Lower bounds from smaller clusters, for charges (−2, −4, +3, +3) of masses (10, 10, 3, 1)

Four point charges move in continuous three-dimensional space, with H = Σ pᵢ²/2mᵢ + Σᵢ<ⱼ qᵢqⱼ/rᵢⱼ and ħ = 1. Particles 1 to 4 have charges −2, −4, +3, +3 and masses 10, 10, 3, 1. E is the bottom of the spectrum, at zero total momentum. Labels such as 13 name groups of particles. Bound E by splitting H.

Bounds are rounded outwards (lower ones down, upper ones up), with each ν in the sums over pairs rounded down. Gaps, and percentages of them, come from the printed numbers.

If H is split into pieces, E is at least the sum of their ground energies. An attraction −g/r with kinetic energy νk²/2, where the momentum k is conjugate to the separation, has the ground energy −g²/(2ν). An isolated pair has ν = 1/mᵢ + 1/mⱼ:
attracting pairs | g | ν | energy alone
13 | 6 | 13/30 | −41.54
14 | 6 | 1.1 | −16.36
23 | 12 | 13/30 | −166.2
24 | 12 | 1.1 | −65.45

Drop the repulsions (12, 34) and divide each particle's kinetic energy equally among its attractions. Rounded down, the pairs get ν₁₃ = ν₂₃ = 0.2166; ν₁₄ = ν₂₄ = 0.55, so E ≥ −½[36/0.2166 + 36/0.55 + 144/0.2166 + 144/0.55] ≥ −579.15. Better, particle 1 gives all to 13; 2 gives all to 23; 3 gives 0.23 to 13 and 0.77 to 23; 4 gives 0.33 to 14 and 0.67 to 24. Then ν₁₃ = 0.1766; ν₁₄ = 0.33; ν₂₃ = 0.3566; ν₂₄ = 0.67, and E ≥ −½[36/0.1766 + 36/0.33 + 144/0.3566 + 144/0.67] ≥ −465.85.

At zero total momentum p₁ can be eliminated, and any combination Σcₙpₙ with cⱼ − cᵢ = 1 (and c₁ = 0) is conjugate to the separation of i and j. A semidefinite program picks
k₁₃ = 0.645p₂ + p₃ + 0.459p₄, ν₁₃ = 0.262
k₁₄ = 0.212p₂ + 0.176p₃ + p₄, ν₁₄ = 0.423
k₂₃ = −0.381p₂ + 0.619p₃ − 0.163p₄, ν₂₃ = 0.396
k₂₄ = −0.131p₂ − 0.079p₃ + 0.869p₄, ν₂₄ = 0.807
To three decimals, Σνk² is 0.199p₂² + 0.432p₃² + 1.098p₄² + 0.199p₂·p₃ + 0.2p₂·p₄ + 0.199p₃·p₄, and twice the kinetic energy is 0.2p₂² + 0.433p₃² + 1.1p₄² + 0.2p₂·p₃ + 0.2p₂·p₄ + 0.2p₃·p₄. Unrounded, the latter minus the former is positive semidefinite. So E ≥ −½[36/0.262 + 36/0.423 + 144/0.396 + 144/0.807] ≥ −382.30.

A triple can also keep part of a repulsion. Each takes a positive part of the kinetic form, which fixes its three ν (rounded here, with their shares of the isolated values; the rest of each is spent in triples that lack that pair). Its energy is at least inf (hφ)/φ for its Hamiltonian h and any φ > 0 (Barta). Here log φ is a polynomial of 255 terms in compactified distances, and Bernstein expansions verify the infimum. With optimized shares:
234: potential −6.48/r₂₃ − 9.72/r₂₄ + 9/r₃₄, with ν₂₃ = 0.2305 (53%), ν₂₄ = 0.5095 (46%), ν₃₄ = 0.4517 (34%). Its pair 24 alone would have −92.72, and the triple is above −93.592.
123: potential −6/r₁₃ − 5.52/r₂₃ + 6.16/r₁₂, with ν₁₃ = 0.3014 (70%), ν₂₃ = 0.2026 (47%), ν₁₂ = 0.0442 (22%). Its pair 23 alone would have −75.20, and the triple is above −75.503.
124: potential −6/r₁₄ − 2.28/r₂₄ + 1.84/r₁₂, with ν₁₄ = 0.8970 (82%), ν₂₄ = 0.5734 (52%), ν₁₂ = 0.0450 (23%). Its pair 14 alone would have −20.07, and the triple is above −22.216.
No attraction goes to 134. So E ≥ −93.592 − 75.503 − 22.216 ≥ −191.32.

From above, 200 correlated Gaussians give E ≤ −185.16, in ball arithmetic. Relative to that energy:
pieces | E ≥ | gap | seconds
pairs, equal shares | −579.15 | 213% | –
pairs, tuned shares | −465.85 | 152% | –
pairs, mixed momenta | −382.30 | 106% | 0.03
triples | −191.32 | 3.3% | 54
Thus −191.32 ≤ E ≤ −185.16, from the row for triples. Triples close 97% of the gap that pairs leave.

The rest is uncertified. The triples' own trial energies add up to −190.06, so up to about 20% of their gap comes from bounding them, and the rest from the splitting. With the repulsions dropped, the best triples would give about −370. In the Gaussian state the repulsion is 28.1 (12) and 34.4 (34), or 32% of the pairs' gap of 197.14. Each triple's mean in that state exceeds its bound. The last column is the loss, relative to |E|, of the best splitting without that triple and its copies.
triple | mean | excess, over all copies | loss without it
234 | −90.162 | 3.430 | 29%
123 | −74.230 | 1.273 | 34%
124 | −20.769 | 1.447 | 5.1%

The relaxations' optimal ⟨1/r⟩, beside the Gaussian state's:
pairs | coupling | pairs' optimum | triples' optimum | Gaussians
12 | +8 | dropped | 4.6 | 3.51
13 | −6 | 22.9 | 5.9 | 3.59
14 | −6 | 14.2 | 6.7 | 5.59
23 | −12 | 30.3 | 26 | 27.4
24 | −12 | 14.9 | 5.5 | 4.06
34 | +9 | dropped | 4.1 | 3.82